Choosing operators to bound an ionization energy: one C–Cl σ bond and one C–N σ bond of the molecule CH₄ClN (SMILES NCCl)

The molecule CH₄ClN (SMILES NCCl). Bond lengths in Å: N–C 1.39; C–Cl 1.86. We keep 4 electrons in 4 atom-centred combinations of RHF/def2-SVP orbitals, and freeze the other 30. They are 1 = sp(N→C), 2 = sp(C→N), 3 = sp(C→Cl), 4 = sp(Cl→C).

Let a_p and b_p remove an up and a down electron from orbital p, and E_pq = a_p†a_q + b_p†b_q. Then H = Σ h_pq E_pq + ½ Σ (pq|rs) (E_pq E_rs − δ_qr E_ps) is defined by these rounded integrals, with h_pq = h_qp and (pq|rs) = (qp|rs) = (rs|pq). Any others are set to zero. That can drop small repulsion integrals, apart from their mean field, which we add to h. With that and the rounding, this H is only a model of the active space. Energies are in millihartree.
h11 = −1816, h22 = −1842, h33 = −1818, h44 = −1587, h12 = −561, h13 = −5, h14 = −18, h23 = −120, h24 = −31, h34 = −315
(11|11) = 953, (11|22) = 545, (11|33) = 398, (11|44) = 242, (22|22) = 805, (22|33) = 623, (22|44) = 314, (33|33) = 718, (33|44) = 397, (44|44) = 629
(12|12) = 17, (13|13) = 4, (23|23) = 58, (24|24) = 2, (34|34) = 15
(11|12) = 18, (11|13) = −20, (11|14) = −4, (11|23) = 8, (11|24) = 8, (11|34) = −13, (22|12) = 30, (22|14) = −2, (22|23) = 11, (22|24) = 11, (22|34) = −10, (33|12) = −2, (33|13) = 9, (33|23) = 23, (33|24) = 5, (33|34) = 18, (44|13) = 5, (44|23) = 19, (44|24) = −9, (44|34) = 32
(12|13) = −2, (12|23) = 3, (13|23) = −4, (14|23) = 2, (23|24) = −5, (23|34) = 7

Let E₁ be the lowest energy of this finite-basis H for 4 electrons with total spin 0 (sector 1), and E₂ that for 3 electrons with total spin 1/2 (sector 2), in the same orbitals. To bound E₂ − E₁ we need both energies from both sides. ⟨H⟩ is linear in the moments γ_pq = ⟨E_pq⟩ and Γ(pq|rs) = ⟨E_pq E_rs⟩ − δ_qr γ_ps, the spin-free one- and two-electron reduced density matrices (RDMs). As H is real, we can take the state to be real, with γ_pq = γ_qp and Γ(pq|rs) = Γ(rs|pq) = Γ(qp|sr). Minimizing ⟨H⟩ over all values of the moments that meet a chosen set of necessary conditions is a semidefinite program, and gives a lower bound (the variational 2-RDM method, or bootstrap).

Our operators are the excitations E_pq, the triplet excitations M_pq = √6 b_p†a_q, the singlet pairs S_pq = b_q a_p + b_p a_q, the triplet pairs T_pq = √6 a_q a_p, the hole pairs S† and T†, and c_p = √2 a_p and c†. The square roots only clear fractions. Averaging a state over all directions of its spin leaves γ and Γ unchanged, so we always do so, for trial states too. Then γ and Γ determine the averages of our operators' products. Normal ordering gives
⟨E_pq†E_rs⟩ = δ_pr γ_qs + Γ(qp|rs)
⟨M_pq†M_rs⟩ = 3δ_pr γ_qs − Γ(qp|rs) − 2Γ(qs|rp)
⟨S_pq†S_rs⟩ = Γ(pr|qs) + Γ(ps|qr)
⟨T_pq†T_rs⟩ = Γ(pr|qs) − Γ(ps|qr)
For holes, add 2δ_pq w_rs + 2δ_rs w_pq − δ_ps w_rq − δ_rq w_ps to each Γ(pq|rs), where w = δ − γ.

The N-representability conditions that we impose are:
- Sum rules, two for the number of electrons and one for the total spin: in sector 1, Σ γ_pp = 4, Σ_r Γ(pq|rr) = 3γ_pq and Σ_r Γ(pr|rq) = 0, and in sector 2, Σ γ_pp = 3, Σ_r Γ(pq|rr) = 2γ_pq and Σ Γ(pq|qp) = 0.
- Box bounds: 0 ≤ γ_pp ≤ 2, 0 ≤ Γ(pp|qq) ≤ 4, and any other γ is within ±1 and Γ within ±2.
- ⟨A†A⟩ ≥ 0 for each single operator A above.
- The square O†O has ⟨O†O⟩ ≥ 0 for every real combination O of the operators in a chosen basis, so that their moment matrix ⟨A†B⟩ is positive semidefinite. It has a block for each type of operator, and the constant 1 counts as type E. Complete blocks give the P (S, T), Q (S†, T†) and G (E, M) conditions.

This H is small enough to diagonalize, so we do that first. To make a trial state for each sector, we take the main kets of its exact lowest state, and optimize and round their amplitudes. Each trial state, which we don't normalize, gives an upper bound. In its kets, pq creates the singlet pair a_p†b_q† + a_q†b_p†, pp creates a_p†b_p†, and a lone p creates a_p†.
ψ₁ = 200|12 44⟩ + 186|11 44⟩ + 185|12 34⟩ + 182|11 34⟩ + 158|22 44⟩ + 134|22 34⟩ + 117|11 33⟩ + 110|12 33⟩ + 76|22 33⟩ − 11|14 22⟩ + 9|11 24⟩ − 8|14 33⟩ + 7|13 44⟩ − 5|13 22⟩ + 5|14 23⟩ − 5|33 44⟩ + 4|11 23⟩ − 4|24 33⟩ + 3|23 44⟩
Its energy is U₁ ≈ −6004.812, and its correlation energy, counted from the determinant of its most occupied natural orbitals, is 27. The orbitals hold 1.11, 0.89, 0.77 and 1.23 electrons.

ψ₂ = 100|12 4⟩ + 87|22 4⟩ + 86|11 4⟩ + 74|12 3⟩ + 68|11 3⟩ + 60|22 3⟩ − 26|33 1⟩ − 26|34 1⟩ − 24|44 1⟩ − 21|34 2⟩ − 20|44 2⟩ − 19|33 2⟩ + 10|13 4⟩ + 7|23 4⟩ − 4|22 1⟩ + 3|11 2⟩ − 2|24 1⟩
Its energy is U₂ ≈ −5322.816, and its correlation energy, counted from the determinant of its most occupied natural orbitals, is 16.2. The orbitals hold 0.98, 0.93, 0.41 and 0.68 electrons. We also solve each sector with complete blocks beforehand, and use those bounds and the exact energies to decide when to stop.

Each sector's gap is its U minus its lower bound, a gain is a rise of that bound, and the window on E₂ − E₁ is the sum of the two gaps. We use one basis for both sectors. We start with the operators that act only within orbitals {1, 2} or {3, 4}:
Complete blocks: c, c†
Block E: 1, E11, E12, E21, E22, E33, E34, E43, E44
Block M: M11, M12, M21, M22, M33, M34, M43, M44
Block S: all but S13, S14, S23 and S24
Block S†: all but S13†, S14†, S23† and S24†
Block T: T12, T34
Block T†: T12†, T34†
The bounds are then −6460 and −5777.

At each step we look for single operators or groups of up to three that would rule out either sector's minimizer, and shortlist them by cheap estimates that use the trial states. We try each candidate by solving both sectors again, and keep the one that narrows the window most per operator. Those that we show or work through are picked afterwards: the winner, the best for each sector alone, and a sample that favours the better ones. We give each with the lowest eigenvalue that its block would have at each sector's minimizer. It can gain only where that is negative. Choices are made before rounding, and ties or very near ties are broken arbitrarily. Gains, losses and computed bounds follow from the rounded gaps, so a very small gain or loss shows as zero. Moments, matrix entries, weights and other diagnostics are each rounded from unrounded values, so they can disagree in the last digits, or show as zero when small. Numbers are computed in floating point unless they are called proved. Proved bounds are rounded outwards, and their differences come from the printed numbers. By the minimizer we mean the optimal moments, taken near their analytic centre if they aren't unique.

The dual solution is a certificate: it writes ⟨H⟩ as the bound plus nonnegative terms, such as weighted squares. A term's slack is its value in ψ, so the slacks add up to the gap and show where the bound, or ψ, falls short. In a tight certificate, an operator's square can therefore have a large weight only if the operator nearly annihilates ψ. A certificate's split into squares isn't unique, so squares that we quote in different places can come from different splits.

Step 1. The gaps are 455 and 454. We try 20 candidates, and show 6.
Sector 2. Terms with most slack, taking at most one from each block: 50(2 − Γ(11|13)) has 95; 34(2 − Γ(24|44)) has 66.
The minimizer in sector 2 has Γ(22|23) = 2 (0.07 in ψ₂; coefficient 22 in ⟨H⟩, counting every term with this moment) and Γ(12|23) = −2 (0.09 in ψ₂; coefficient 6 in ⟨H⟩). For A = E23, B = E22 and C = E21,
⟨A†A⟩ = γ33 + Γ(23|32) = 0.15
⟨A†B⟩ = γ23 + Γ(22|23) = 2.29, ⟨B†B⟩ = γ22 + Γ(22|22) = 1.28
⟨A†C⟩ = γ13 + Γ(12|23) = −1.86, ⟨B†C⟩ = γ12 + Γ(12|22) = 1.37, ⟨C†C⟩ = γ11 + Γ(12|21) = 1.56
So O = A − 0.8B + 0.7C has ⟨O†O⟩ = −6.1, against 0.22 in ψ₂.
add | eigenvalue in sector 1 | in sector 2 | gain in sector 1 | in sector 2
E13 | −4.6 | −4.4 | 137 | 139
E23 | −5.0 | −5.3 | 169 | 170
E31 | −4.4 | −3.9 | 128 | 117
M31 | −11 | −11 | 149 | 146
S13 | −7.7 | −8.0 | 126 | 131
S24† | −7.5 | −6.3 | 115 | 85
We keep E23, which moves an electron from sp(C→Cl) to sp(C→N).

Step 2. The gaps are 285.7 and 283.6. We try 22 candidates, and show 8.
Sector 1. The off-diagonal moments that lower the minimizer's energy most, relative to ψ₁, are Γ(11|13) = 2 (0.00 in ψ₁; coefficient −40 in ⟨H⟩), Γ(22|24) = −2 (0.01 in ψ₁; coefficient 22 in ⟨H⟩) and γ23 = 0.20 (0.04 in ψ₁; coefficient −240 in ⟨H⟩).
The minimizer in sector 1 has Γ(12|13) = 2 (0.00 in ψ₁; coefficient −4 in ⟨H⟩) and Γ(13|33) = −2 (0.01 in ψ₁; coefficient 18 in ⟨H⟩). For A = M31, B = M12 and C = M33,
⟨A†A⟩ = 3γ11 − 2Γ(11|33) − Γ(13|31) = 1.94
⟨A†B⟩ = −3Γ(12|13) = −6, ⟨B†B⟩ = 3γ22 − 2Γ(11|22) − Γ(12|21) = 0.90
⟨A†C⟩ = 3γ13 − 3Γ(13|33) = 6.10, ⟨B†C⟩ = −Γ(12|33) − 2Γ(13|32) = 0.01, ⟨C†C⟩ = 3γ33 − 3Γ(33|33) = 1.72
So O = A + 0.8B − 0.7C has ⟨O†O⟩ = −15, against 3.5 in ψ₁.
add | eigenvalue 1 | eigenvalue 2 | gain 1 | gain 2
E13 | −4.6 | −4.4 | 145.9 | 142.7
E13, E14, E31 | −7.1 | −6.9 | 178.6 | 170.8
E42 | −4.0 | −3.6 | 90.8 | 83.9
M31 | −10 | −10 | 142.9 | 141.2
M41 | −8.8 | −8.3 | 36.5 | 16.3
S13 | −5.5 | −5.9 | 105.3 | 110.9
S24 | −5.6 | −5.8 | 79.9 | 78.3
S24† | −5.3 | −5.0 | 82.0 | 58.7
We keep E13, which moves an electron from sp(C→Cl) to sp(N→C). The operator E13 + 0.9 E23 puts an electron into the bonding combination of sp(N→C) and sp(C→N), φ1 + 0.9φ2 (where φ_p is orbital p), which already holds 1.99 electrons. So its square averages to only 0.010 in ψ₁, against 0.34 for E13 alone. The new certificate in sector 1 has E13 in the square of E13 + 0.87 E23 − 0.26 E11 + 0.04 E33 + …, with weight 96, and its cross terms with E13 supply 8.0 of the coefficient 18 of Γ(13|33) in ⟨H⟩.

Step 3. The gaps are 139.8 and 140.9. We try 22 candidates, and show 6.
Sector 1. Slack in each block or other part of the certificate, leaving out any that rounds to zero: box bounds 116, single operators 1, E 17, M 1, S† 1, c 2, c† 2.
Sector 2. Slack by part: box bounds 113, single operators 1, E 11, M 4, S 2, S† 2, T 1, c 5, c† 2.
Sector 2. Terms with most slack: 34(2 − Γ(24|44)) has 66; 6.8(2 − Γ(11|14)) has 13.
Sector 2. Off the diagonal, the energy is lowered most by Γ(22|24) = −2 (0.05 in ψ₂; coefficient 22 in ⟨H⟩), Γ(24|44) = 2 (0.07 in ψ₂; coefficient −18 in ⟨H⟩) and Γ(11|24) = −1.63 (0.08 in ψ₂; coefficient 16 in ⟨H⟩).
The minimizer in sector 2 has Γ(14|44) = −2 (0.07 in ψ₂; coefficient 0 in ⟨H⟩) and Γ(24|44) = 2 (0.07 in ψ₂; coefficient −18 in ⟨H⟩). For A = E41, B = E42, C = E44 and D = E22,
⟨A†A⟩ = γ11 + Γ(14|41) = 0.64
⟨A†B⟩ = γ12 + Γ(14|42) = 0.70, ⟨B†B⟩ = γ22 + Γ(24|42) = 0.65
⟨A†C⟩ = γ14 + Γ(14|44) = −2, ⟨B†C⟩ = γ24 + Γ(24|44) = 2.19, ⟨C†C⟩ = γ44 + Γ(44|44) = 0.66
⟨A†D⟩ = Γ(14|22) = 2, ⟨B†D⟩ = Γ(22|24) = −2, ⟨C†D⟩ = Γ(22|44) = 0.63, ⟨D†D⟩ = γ22 + Γ(22|22) = 1.29
So O = A − B + C − 0.9D has ⟨O†O⟩ = −15, against 0.6 in ψ₂.
add | eigenvalue 1 | eigenvalue 2 | gain 1 | gain 2
E41, E42 | −5.5 | −5.6 | 122.2 | 112.3
E42 | −3.8 | −3.6 | 92.3 | 83.8
M24 | −8.9 | −9.4 | 92.3 | 82.5
M41 | −8.2 | −7.8 | 28.0 | 17.0
M42 | −8.7 | −8.0 | 92.7 | 67.8
S24† | −5.2 | −5.0 | 78.9 | 58.7
We keep E42, which moves an electron from sp(C→N) to sp(Cl→C). The new certificate in sector 1 has E42 in the square of E22 + 0.85 E11 + 0.15 E42 − 2.87 + …, with weight 134.

Step 4. The gaps are 47.5 and 57.1. We try 19 candidates, and show 9.
Sector 1. Terms with most slack: 7.2(2 + Γ(14|44)) has 14; the square of E22 + 0.87 E11 + 0.73 E23 − 3.17 + … with weight 46 has 13; 4.0(2 + Γ(14|33)) has 8.
Sector 1. Off the diagonal, the energy is lowered most by γ23 = 0.15 (0.04 in ψ₁; coefficient −240 in ⟨H⟩), Γ(11|14) = 2 (−0.02 in ψ₁; coefficient −8 in ⟨H⟩), Γ(23|33) = −0.18 (0.01 in ψ₁; coefficient 46 in ⟨H⟩) and Γ(14|22) = 1.57 (−0.04 in ψ₁; coefficient −4 in ⟨H⟩).
The minimizer in sector 2 has Γ(14|44) = −2 (0.07 in ψ₂; coefficient 0 in ⟨H⟩) and Γ(14|22) = 2 (0.03 in ψ₂; coefficient −4 in ⟨H⟩). For A = E41, B = E44 and C = E22,
⟨A†A⟩ = γ11 + Γ(14|41) = 0.63
⟨A†B⟩ = γ14 + Γ(14|44) = −2, ⟨B†B⟩ = γ44 + Γ(44|44) = 0.66
⟨A†C⟩ = Γ(14|22) = 2, ⟨B†C⟩ = Γ(22|44) = 0.63, ⟨C†C⟩ = γ22 + Γ(22|22) = 1.30
So O = A + 0.8B − 0.7C has ⟨O†O⟩ = −5.0, against 1.2 in ψ₂.
add | eigenvalue 1 | eigenvalue 2 | gain 1 | gain 2
E41 | −3.7 | −3.7 | 29.9 | 28.5
M13 | −3.6 | −3.5 | 13.8 | 15.0
M14 | −8.5 | −8.1 | 24.4 | 23.0
M24 | −2.9 | −3.9 | 14.8 | 13.6
T24 | −0.78 | −1.4 | 6.9 | 7.0
T13† | −0.78 | −0.48 | 6.9 | 8.5
T13†, T23† | −1.5 | −1.1 | 19.3 | 12.0
T14†, T24† | −1.2 | −1.5 | 14.9 | 4.1
T24† | −1.2 | −0.85 | 6.8 | 4.1
We keep E41, which moves an electron from sp(N→C) to sp(Cl→C). The operator E41 − 1.1 E42 takes an electron from the antibonding combination of sp(N→C) and sp(C→N), φ1 − 1.1φ2, which holds only 0.014 electrons. So its square averages to only 0.015 in ψ₁, against 0.43 for E41 alone. The new certificate in sector 1 has E41 in the square of E42 − 0.97 E41 + 0.59 E23 + 0.08 E11 + …, with weight 50, and its cross terms with E41 supply all of the coefficient −8 of Γ(11|14) in ⟨H⟩.

Step 5. The gaps are 17.62 and 28.59. We try 28 candidates, and show 8.
The minimizer in sector 1 has Γ(23|43) = −0.18 (0.02 in ψ₁; coefficient 14 in ⟨H⟩) and Γ(23|44) = 0.23 (0.04 in ψ₁; coefficient 38 in ⟨H⟩). For A = E43, B = E44 and C = E32,
⟨A†A⟩ = γ33 + Γ(34|43) = 1.36
⟨A†B⟩ = γ34 + Γ(34|44) = 1.55, ⟨B†B⟩ = γ44 + Γ(44|44) = 1.86
⟨A†C⟩ = Γ(23|43) = −0.18, ⟨B†C⟩ = Γ(23|44) = 0.23, ⟨C†C⟩ = γ22 + Γ(23|32) = 0.52
So O = A − 0.9B + 0.6C has ⟨O†O⟩ = −0.20, against 0.23 in ψ₁.
add | eigenvalue 1 | eigenvalue 2 | gain 1 | gain 2
E14 | −0.25 | −0.66 | 10.33 | 14.40
E32 | −0.30 | −0.20 | 12.67 | 6.12
M13 | −0.25 | −1.1 | 5.39 | 8.21
M13, M24 | −0.65 | −1.6 | 9.89 | 12.07
M14 | −0.25 | −1.4 | 2.69 | 6.27
M31 | −0.45 | −0.67 | 5.24 | 5.58
M32 | −0.26 | −0.30 | 3.72 | 4.31
T13†, T23† | −0.18 | −0.27 | 6.31 | 5.70
We keep E14, which moves an electron from sp(Cl→C) to sp(N→C). The operator E14 − 1.3 E13 takes an electron from the antibonding combination of sp(Cl→C) and sp(C→Cl), φ4 − 1.3φ3, which holds only 0.010 electrons. So its square averages to only 0.036 in ψ₂, against 0.34 for E14 alone. The new certificate in sector 2 has E14 in the square of E14 + 0.85 E23 − 0.54 E13 − 0.56 + …, with weight 77.

Step 6. The gaps are 7.29 and 14.19. We try 26 candidates, and show 7.
Sector 1. Slack by part: E 4.4, M 0.7, S 0.3, S† 0.2, c 1.1, c† 0.6.
Sector 2. Slack by part: E 7.7, M 1.7, S 1.4, S† 1.3, T 0.2, c 0.3, c† 1.6.
Sector 2. Terms with most slack: the square of E22 + 0.92 E33 + 0.74 E23 − 1.65 + … with weight 57 has 3.3; the square of c1† + 0.99 c2† + 0.36 c3† + 0.34 c4† with weight 46 has 1.6.
Sector 2. Off the diagonal, the energy is lowered most by γ23 = 0.23 (0.19 in ψ₂; coefficient −240 in ⟨H⟩), Γ(23|32) = −0.24 (−0.16 in ψ₂; coefficient 58 in ⟨H⟩) and Γ(11|13) = 0.19 (0.09 in ψ₂; coefficient −40 in ⟨H⟩).
The minimizer in sector 2 has Γ(12|31) = 0.22 (0.10 in ψ₂; coefficient −4 in ⟨H⟩) and γ24 = 0.15 (0.12 in ψ₂; coefficient −62 in ⟨H⟩). For A = T12†, B = T13† and C = T14†,
⟨A†A⟩ = 6 − 3γ11 − 3γ22 + Γ(11|22) − Γ(12|21) = 0.27
⟨A†B⟩ = −3γ23 + Γ(11|23) − Γ(12|31) = −0.73, ⟨B†B⟩ = 6 − 3γ11 − 3γ33 + Γ(11|33) − Γ(13|31) = 2.32
⟨A†C⟩ = −3γ24 + Γ(11|24) − Γ(12|41) = −0.46, ⟨B†C⟩ = −3γ34 + Γ(11|34) − Γ(13|41) = −0.82, ⟨C†C⟩ = 6 − 3γ11 − 3γ44 + Γ(11|44) − Γ(14|41) = 2.01
So O = A + 0.4B + 0.4C has ⟨O†O⟩ = −0.25, against 0.036 in ψ₂.
add | eigenvalue 1 | eigenvalue 2 | gain 1 | gain 2
E32 | −0.14 | −0.11 | 2.96 | 5.41
M23 | −0.17 | −0.061 | 2.27 | 0.35
M31, M41 | −0.25 | −0.33 | 1.91 | 3.07
S13 | −0.091 | −0.072 | 0.90 | 0.50
S23 | −0.077 | −0.20 | 1.31 | 1.99
S13†, S24† | −0.14 | −0.064 | 2.40 | 1.73
T13†, T14† | −0.020 | −0.19 | 0.13 | 1.83
We keep E32, which moves an electron from sp(C→N) to sp(C→Cl). The new certificate in sector 2 has E32 in the square of E22 + 0.88 E11 + 0.33 E32 − 1.55 + …, with weight 125.

Step 7. The gaps are 4.33 and 8.78. We try 27 candidates, and show 8.
Sector 1. Slack by part: E 2.76, M 0.58, S 0.23, S† 0.16, T 0.01, c 0.59.
Sector 1. Terms with most slack: the square of E11 − 0.82 E41 − 0.73 E13 − 0.5 E33 + … with weight 47 has 1.1; the square of c2 − 0.89 c1 − 0.73 c3 + 0.49 c4 with weight 16 has 0.6.
Sector 1. Off the diagonal, the energy is lowered most by γ23 = 0.052 (0.040 in ψ₁; coefficient −240 in ⟨H⟩), γ24 = 0.05 (0.01 in ψ₁; coefficient −62 in ⟨H⟩), Γ(13|33) = −0.07 (0.01 in ψ₁; coefficient 18 in ⟨H⟩) and Γ(11|13) = 0.034 (0.003 in ψ₁; coefficient −40 in ⟨H⟩).
The minimizer in sector 1 has Γ(12|13) = −0.09 (0.00 in ψ₁; coefficient −4 in ⟨H⟩). For A = M12, B = M11 and C = M31,
⟨A†A⟩ = 3γ22 − 2Γ(11|22) − Γ(12|21) = 0.941
⟨A†B⟩ = 3γ12 − 3Γ(11|12) = 1.268, ⟨B†B⟩ = 3γ11 − 3Γ(11|11) = 1.72
⟨A†C⟩ = −3Γ(12|13) = 0.26, ⟨B†C⟩ = −3Γ(11|13) = −0.10, ⟨C†C⟩ = 3γ11 − 2Γ(11|33) − Γ(13|31) = 1.98
So O = A − 0.7B − 0.2C has ⟨O†O⟩ = −0.044, against 0.086 in ψ₁.
add | eigenvalue 1 | eigenvalue 2 | gain 1 | gain 2
E31 | −0.12 | −0.11 | 2.47 | 2.98
M31 | −0.066 | −0.046 | 0.68 | 0.80
S14 | −0.028 | −0.092 | 0.28 | 0.86
S24† | −0.021 | −0.038 | 0.32 | 0.64
T13, T23 | −0.067 | −0.080 | 1.55 | 1.52
T23 | −0.026 | −0.040 | 1.49 | 1.29
T14† | −0.026 | 0.19 | 1.49 | 0.00
T14†, T24† | −0.067 | 0.047 | 1.55 | 0.00
We keep E31, which moves an electron from sp(N→C) to sp(C→Cl). The operator E31 − E32 takes an electron from the antibonding combination of sp(N→C) and sp(C→N), φ1 − φ2, which holds only 0.013 electrons. So its square averages to only 0.021 in ψ₂, against 0.80 for E31 alone. The new certificate in sector 2 has E31 in the square of E13 + 0.92 E32 − 0.72 E31 + 0.43 E11 − 1.01 + …, with weight 35, and its cross terms with E31 supply −22 of the coefficient −40 of Γ(11|13) in ⟨H⟩.

Step 8. The gaps are 1.859 and 5.80. We try 27 candidates, and show 9.
Sector 2. Off the diagonal, the energy is lowered most by γ34 = 0.523 (0.518 in ψ₂; coefficient −630 in ⟨H⟩), γ23 = 0.201 (0.189 in ψ₂; coefficient −240 in ⟨H⟩) and Γ(24|44) = 0.16 (0.07 in ψ₂; coefficient −18 in ⟨H⟩).
The minimizer in sector 2 has Γ(24|44) = 0.16 (0.07 in ψ₂; coefficient −18 in ⟨H⟩). For A = M43, B = M44 and C = M42,
⟨A†A⟩ = 3γ33 − 2Γ(33|44) − Γ(34|43) = 1.068
⟨A†B⟩ = 3γ34 − 3Γ(34|44) = 1.437, ⟨B†B⟩ = 3γ44 − 3Γ(44|44) = 1.94
⟨A†C⟩ = 3γ23 − 2Γ(23|44) − Γ(24|43) = 0.29, ⟨B†C⟩ = 3γ24 − 3Γ(24|44) = −0.10, ⟨C†C⟩ = 3γ22 − 2Γ(22|44) − Γ(24|42) = 1.81
So O = A − 0.7B − 0.2C has ⟨O†O⟩ = −0.065, against 0.028 in ψ₂.
add | eigenvalue 1 | eigenvalue 2 | gain 1 | gain 2
M24 | −0.020 | −0.17 | 0.272 | 1.54
M42 | −0.029 | −0.082 | 0.155 | 1.77
S14 | −0.0023 | −0.058 | 0.024 | 1.08
S23 | −0.023 | −0.14 | 0.269 | 1.61
S24 | −0.0017 | −0.17 | 0.012 | 1.79
S14† | −0.018 | −0.0010 | 0.211 | 0.05
S23† | −0.0084 | −0.058 | 0.165 | 1.17
T13, T23 | −0.018 | −0.081 | 0.370 | 1.55
T14† | −0.0060 | 0.23 | 0.292 | 0.00
We keep M42, which moves an electron from sp(C→N) to sp(Cl→C) and flips its spin.

Step 9. The gaps are 1.704 and 4.03. We try 26 candidates, and show 9.
The minimizer in sector 2 has Γ(12|31) = 0.078 (0.095 in ψ₂; coefficient −4 in ⟨H⟩) and Γ(11|23) = 0.139 (0.123 in ψ₂; coefficient 16 in ⟨H⟩). For A = T12 and B = T13,
⟨A†A⟩ = Γ(11|22) − Γ(12|21) = 0
⟨A†B⟩ = Γ(11|23) − Γ(12|31) = 0.060, ⟨B†B⟩ = Γ(11|33) − Γ(13|31) = 0.60
So O = A − 0.1B has ⟨O†O⟩ = −0.0060, against 0.0017 in ψ₂.
add | eigenvalue 1 | eigenvalue 2 | gain 1 | gain 2
E24 | −0.0044 | −0.041 | 0.126 | 0.43
M13 | −0.011 | −0.0087 | 0.244 | 0.16
M14 | −0.0065 | −0.013 | 0.279 | 0.18
M23 | −0.0089 | −0.018 | 0.272 | 0.22
S13†, S23† | −0.017 | −0.038 | 0.189 | 0.20
S13†, S23†, S24† | −0.017 | −0.042 | 0.286 | 0.28
S14†, S23† | −0.013 | −0.031 | 0.179 | 0.21
T13 | −0.0052 | −0.0081 | 0.264 | 0.39
T14 | −0.0044 | −0.011 | 0.193 | 0.36
We keep T13, which takes a triplet pair from sp(N→C) and sp(C→Cl). To see why T12 and T13 go together, note that T12|22 1⟩ = −T13|12 3⟩. These kets have amplitudes −4 and 74 in ψ₂, so they cancel in T12 − 0.054 T13. Its square averages to 0.00014 in ψ₂, against 0.0015 for T12 alone. The new certificate in sector 2 has T13 in the square of T12 + 0.17 T34 − 0.05 T13, with weight 131.

Step 10. The gaps are 1.440 and 3.64. We try 26 candidates, and show 8.
Sector 1. Terms with most slack: the square of E11 − E23 + 0.71 E41 − 0.96 + … with weight 44 has 0.45; the square of M22 + 0.55 M11 + 0.35 M44 + 0.29 M34 + … with weight 134 has 0.20; the square of S33 − 0.94 S34 + 0.52 S22 − 0.41 S12 + … with weight 27 has 0.10.
Sector 2. Slack by part: E 2.39, M 0.53, S 0.25, S† 0.38, T 0.09.
The minimizer in sector 2 has Γ(24|43) = 0.09 (0.05 in ψ₂; coefficient 0 in ⟨H⟩) and Γ(24|33) = 0.014 (0.034 in ψ₂; coefficient 10 in ⟨H⟩). For A = E33, B = E24, C = E34 and D = E14,
⟨A†A⟩ = γ33 + Γ(33|33) = 0.459
⟨A†B⟩ = Γ(24|33) = 0.014, ⟨B†B⟩ = γ44 + Γ(24|42) = 0.380
⟨A†C⟩ = γ34 + Γ(33|34) = 0.570, ⟨B†C⟩ = Γ(24|43) = 0.088, ⟨C†C⟩ = γ44 + Γ(34|43) = 0.735
⟨A†D⟩ = Γ(14|33) = 0.050, ⟨B†D⟩ = Γ(14|42) = −0.324, ⟨C†D⟩ = Γ(14|43) = 0.055, ⟨D†D⟩ = γ44 + Γ(14|41) = 0.322
So O = A + 0.9B − 0.9C + 0.8D has ⟨O†O⟩ = −0.041, against 0.046 in ψ₂.
add | eigenvalue 1 | eigenvalue 2 | gain 1 | gain 2
E24 | −0.0060 | −0.039 | 0.116 | 0.41
S13 | −0.0049 | −0.021 | 0.136 | 0.15
S24 | −0.0035 | −0.051 | 0.068 | 0.18
S13† | −0.0047 | −0.0013 | 0.103 | 0.07
S13†, S23†, S24† | −0.018 | −0.038 | 0.292 | 0.27
S14† | −0.0050 | −0.000012 | 0.053 | 0.00
S14†, S23† | −0.0070 | −0.025 | 0.172 | 0.19
S24† | −0.0042 | −0.0042 | 0.147 | 0.10
We keep E24, which moves an electron from sp(Cl→C) to sp(C→N). The operator E24 − 1.3 E23 takes an electron from the antibonding combination of sp(Cl→C) and sp(C→Cl), φ4 − 1.3φ3, which holds only 0.010 electrons. So its square averages to only 0.030 in ψ₂, against 0.37 for E24 alone.

Step 11. The gaps are 1.324 and 3.23. We try 27 candidates, and show 6.
add | eigenvalue 1 | eigenvalue 2 | gain 1 | gain 2
M14 | −0.0013 | −0.0034 | 0.053 | 0.05
M23 | −0.00048 | −0.0019 | 0.034 | 0.03
M41 | −0.016 | −0.0085 | 0.182 | 0.03
S13 | −0.0049 | −0.018 | 0.111 | 0.10
S14 | −0.0037 | −0.0028 | 0.057 | 0.03
S23, S24 | −0.010 | −0.019 | 0.267 | 0.39
We keep S23 and S24. Note that S23|12 3⟩ = S24|12 4⟩. These kets have amplitudes 74 and 100 in ψ₂, so they cancel in S23 − 0.74 S24. Its square averages to 0.0085 in ψ₂, against 0.18 for S23 alone. The new certificate in sector 2 has S24 in the square of S23 − 0.85 S24 + 0.36 S34 − 0.03 S22 + …, with weight 45, and its cross terms with S24 supply 5.0 of the coefficient 22 of Γ(22|24) in ⟨H⟩.

Step 12. The gaps are 1.057 and 2.840. We try 25 candidates, and show 7.
The minimizer in sector 2 has Γ(14|34) = 0.056 (0.052 in ψ₂; coefficient 0 in ⟨H⟩). For A = S44, B = S13 and C = S12,
⟨A†A⟩ = 2Γ(44|44) = 0.0644
⟨A†B⟩ = 2Γ(14|34) = 0.1118, ⟨B†B⟩ = Γ(11|33) + Γ(13|31) = 0.231
⟨A†C⟩ = 2Γ(14|24) = 0.005, ⟨B†C⟩ = Γ(11|23) + Γ(12|31) = 0.242, ⟨C†C⟩ = Γ(11|22) + Γ(12|21) = 1.05
So O = A − 0.6B + 0.14C has ⟨O†O⟩ = −0.0053, against 0.0018 in ψ₂.
add | eigenvalue 1 | eigenvalue 2 | gain 1 | gain 2
M23 | −0.00094 | −0.00055 | 0.028 | 0.028
M31 | −0.0012 | −0.0028 | 0.016 | 0.044
M31, M41 | −0.010 | −0.014 | 0.091 | 0.273
S13 | −0.0048 | −0.0068 | 0.041 | 0.255
S14 | −0.0046 | −0.0093 | 0.115 | 0.238
S13† | −0.0014 | −0.0021 | 0.070 | 0.164
T14† | −0.00040 | 0.22 | 0.019 | 0.000
We keep S14, which takes a singlet pair from sp(N→C) and sp(Cl→C). The new certificate in sector 2 has S14 in the square of S24 − 0.62 S23 − 0.47 S44 − 0.41 S14 − 0.16 S34 + …, with weight 48, and its cross terms with S14 supply 6.4 of the coefficient 10 of Γ(13|44) in ⟨H⟩.

Step 13. The gaps are 0.942 and 2.602. We try 24 candidates, and show 10.
Sector 2. Terms with most slack: the square of E22 + 0.69 E12 − 0.68 E21 − 0.65 + … with weight 169 has 0.5; the square of S12† + 0.73 S11† + 0.44 S22† + 0.04 S33† + … with weight 103 has 0.38; the square of M43 − 0.74 M44 − 0.22 M33 + 0.17 M34 + … with weight 74 has 0.26.
The minimizer in sector 2 has Γ(12|22) = 0.436 (0.442 in ψ₂; coefficient 60 in ⟨H⟩) and Γ(12|12) = 0.378 (0.386 in ψ₂; coefficient 17 in ⟨H⟩). For A = S12†, B = S11†, C = S22† and D = S13†,
⟨A†A⟩ = 2 − γ11 − γ22 + Γ(11|22) + Γ(12|21) = 1.14478
⟨A†B⟩ = −2γ12 + 2Γ(11|12) = −0.96409, ⟨B†B⟩ = 4 − 4γ11 + 2Γ(11|11) = 0.8683
⟨A†C⟩ = −2γ12 + 2Γ(12|22) = −1.00339, ⟨B†C⟩ = 2Γ(12|12) = 0.7551, ⟨C†C⟩ = 4 − 4γ22 + 2Γ(22|22) = 1.0319
⟨A†D⟩ = −γ23 + Γ(11|23) + Γ(12|31) = 0.0481, ⟨B†D⟩ = −2γ13 + 2Γ(11|13) = −0.1385, ⟨C†D⟩ = 2Γ(12|32) = 0.211, ⟨D†D⟩ = 2 − γ11 − γ33 + Γ(11|33) + Γ(13|31) = 0.83
So O = A + 0.66B + 0.5C − 0.08D has ⟨O†O⟩ = −0.0013, against 0.0044 in ψ₂.
add | eigenvalue 1 | eigenvalue 2 | gain 1 | gain 2
M13, M23 | −0.0015 | −0.0080 | 0.078 | 0.156
M13, M23, M24 | −0.0015 | −0.012 | 0.092 | 0.400
M23 | −0.0013 | −0.000083 | 0.073 | 0.004
M23, M24 | −0.0013 | −0.0074 | 0.083 | 0.291
M24 | −0.0013 | −0.00037 | 0.076 | 0.010
S13 | −0.0045 | −0.0072 | 0.088 | 0.239
S13† | −0.0011 | −0.0015 | 0.040 | 0.129
S13†, S24† | −0.0011 | −0.0031 | 0.044 | 0.136
S24† | −0.00081 | −0.00052 | 0.034 | 0.059
T24 | −0.00010 | −0.0050 | 0.005 | 0.119
We keep S13, which takes a singlet pair from sp(N→C) and sp(C→Cl). Note that S13|12 3⟩ = S14|12 4⟩. These kets have amplitudes 74 and 100 in ψ₂, so they cancel in S13 − 0.74 S14. Its square averages to 0.017 in ψ₂, against 0.22 for S13 alone. The new certificate in sector 2 has S13 in the square of S13 + 0.98 S12 − 0.9 S14 − 0.83 S11 + …, with weight 24.

Step 14. The gaps are 0.854 and 2.363. We try 23 candidates, and show 5.
The minimizer in sector 2 has Γ(12|31) = 0.105 (0.095 in ψ₂; coefficient −4 in ⟨H⟩) and Γ(12|24) = 0.077 (0.068 in ψ₂; coefficient 0 in ⟨H⟩). For A = T12, B = T13 and C = T24,
⟨A†A⟩ = Γ(11|22) − Γ(12|21) = 0.0011
⟨A†B⟩ = Γ(11|23) − Γ(12|31) = 0.0250, ⟨B†B⟩ = Γ(11|33) − Γ(13|31) = 0.586
⟨A†C⟩ = Γ(12|24) − Γ(14|22) = 0.0397, ⟨B†C⟩ = Γ(12|34) − Γ(14|32) = 0.738, ⟨C†C⟩ = Γ(22|44) − Γ(24|42) = 0.941
So O = A + 0.5B − 0.42C has ⟨O†O⟩ = −0.0047, against 0.0045 in ψ₂.
add | eigenvalue 1 | eigenvalue 2 | gain 1 | gain 2
M23 | −0.0010 | −0.00075 | 0.039 | 0.020
M32 | −0.0016 | −0.0031 | 0.052 | 0.090
M41 | −0.0019 | −0.000005 | 0.055 | 0.000
S13† | −0.0013 | −0.00063 | 0.048 | 0.067
T24 | −0.00010 | −0.0043 | 0.005 | 0.167
We keep T24, which takes a triplet pair from sp(C→N) and sp(Cl→C). Note that T13|11 3⟩ = T24|12 4⟩. These kets have amplitudes 68 and 100 in ψ₂, so they cancel in T13 − 0.68 T24. Its square averages to 0.021 in ψ₂, against 0.57 for T13 alone. The new certificate in sector 2 has T24 in the square of T34 + 0.75 T12 − 0.44 T24 + 0.43 T13, with weight 51.

Step 15. The gaps are 0.849 and 2.196. We try 21 candidates, and show 7.
The minimizer in sector 1 has this moment matrix. For A = M11, B = M22, C = M14 and D = M42,
⟨A†A⟩ = 3γ11 − 3Γ(11|11) = 1.70554
⟨A†B⟩ = −Γ(11|22) − 2Γ(12|21) = −1.70223, ⟨B†B⟩ = 3γ22 − 3Γ(22|22) = 1.70337
⟨A†C⟩ = 3γ14 − 3Γ(11|14) = −0.0524, ⟨B†C⟩ = −2Γ(12|24) − Γ(14|22) = −0.0211, ⟨C†C⟩ = 3γ44 − 2Γ(11|44) − Γ(14|41) = 1.68
⟨A†D⟩ = −Γ(11|24) − 2Γ(12|41) = 0.0776, ⟨B†D⟩ = −3Γ(22|24) = −0.0349, ⟨C†D⟩ = −3Γ(14|24) = 0.00, ⟨D†D⟩ = 3γ22 − 2Γ(22|44) − Γ(24|42) = 0.97
So O = A + B + 0.04C − 0.04D has ⟨O†O⟩ = −0.00061, against 0.0023 in ψ₁.
add | eigenvalue 1 | eigenvalue 2 | gain 1 | gain 2
M14 | −0.00072 | −0.00077 | 0.036 | 0.021
M31, M32, M41 | −0.0052 | −0.0058 | 0.091 | 0.201
M32 | −0.0018 | −0.0051 | 0.061 | 0.116
M41 | −0.0021 | −0.0013 | 0.066 | 0.092
S14† | −0.00070 | −0.00015 | 0.016 | 0.019
S23† | −0.0011 | −0.00033 | 0.026 | 0.038
T14† | −0.00022 | 0.22 | 0.014 | 0.000
We keep M32, which moves an electron from sp(C→N) to sp(C→Cl) and flips its spin.

With 16 operators added, the gaps are 0.788 and 2.080. We stop here to keep the program small. Complete blocks would leave 0.653 and 1.413. This is what each of the earlier choices is now worth:
operators | loss in sector 1 if removed | in sector 2
E23 | 0.436 | 0.433
E13 | 0.185 | 0.079
E42 | 0.139 | 0.300
E41 | 0.310 | 0.261
E14 | 0.302 | 0.292
E32 | 0.423 | 0.415
E31 | 0.153 | 0.137
M42 | 0.061 | 0.354
T13 | 0.079 | 0.169
E24 | 0.070 | 0.135
S23, S24 | 0.290 | 0.595
S14 | 0.186 | 0.317
S13 | 0.125 | 0.288
T24 | 0.014 | 0.193

The sum-of-squares certificate for the conditions that we chose, rounded to rational numbers and verified in exact arithmetic, proves E₁ ≥ −6005.600. These are some of its main squares:
weight | operator | slack
609 | E11 + 0.44 E22 + 0.35 E33 − 1.81 + … | 0.13
437 | E22 + 0.47 E12 + 0.46 E33 − 1.44 + … | 0.05
88 | M22 + 0.47 M44 + 0.45 M11 + 0.44 M12 + … | 0.07
78 | S12† + 0.68 S11† + 0.5 S22† + 0.11 S34† + … | 0.05

The sum-of-squares certificate for the conditions that we chose, rounded to rational numbers and verified in exact arithmetic, proves E₂ ≥ −5324.896. These are some of its main squares:
weight | operator | slack
261 | E22 + 0.59 E33 + 0.47 E12 − 1.01 + … | 0.27
256 | E11 − 0.46 E12 + 0.41 E21 − 0.94 + … | 0.19
107 | S12† + 0.72 S11† + 0.44 S22† + 0.04 S33† + … | 0.43
105 | S12 − 0.78 S11 − 0.42 S22 + 0.21 S23 + … | 0.06

With the trial states, we have proved −6005.600 ≤ E₁ ≤ −6004.811 and −5324.896 ≤ E₂ ≤ −5322.815, and so 679.915 ≤ E₂ − E₁ ≤ 682.785. In particular, sector 1 is the lower. This holds for this rounded H, and is not a bound for the real molecule. Our earlier diagonalization gave E₂ − E₁ ≈ 681.852.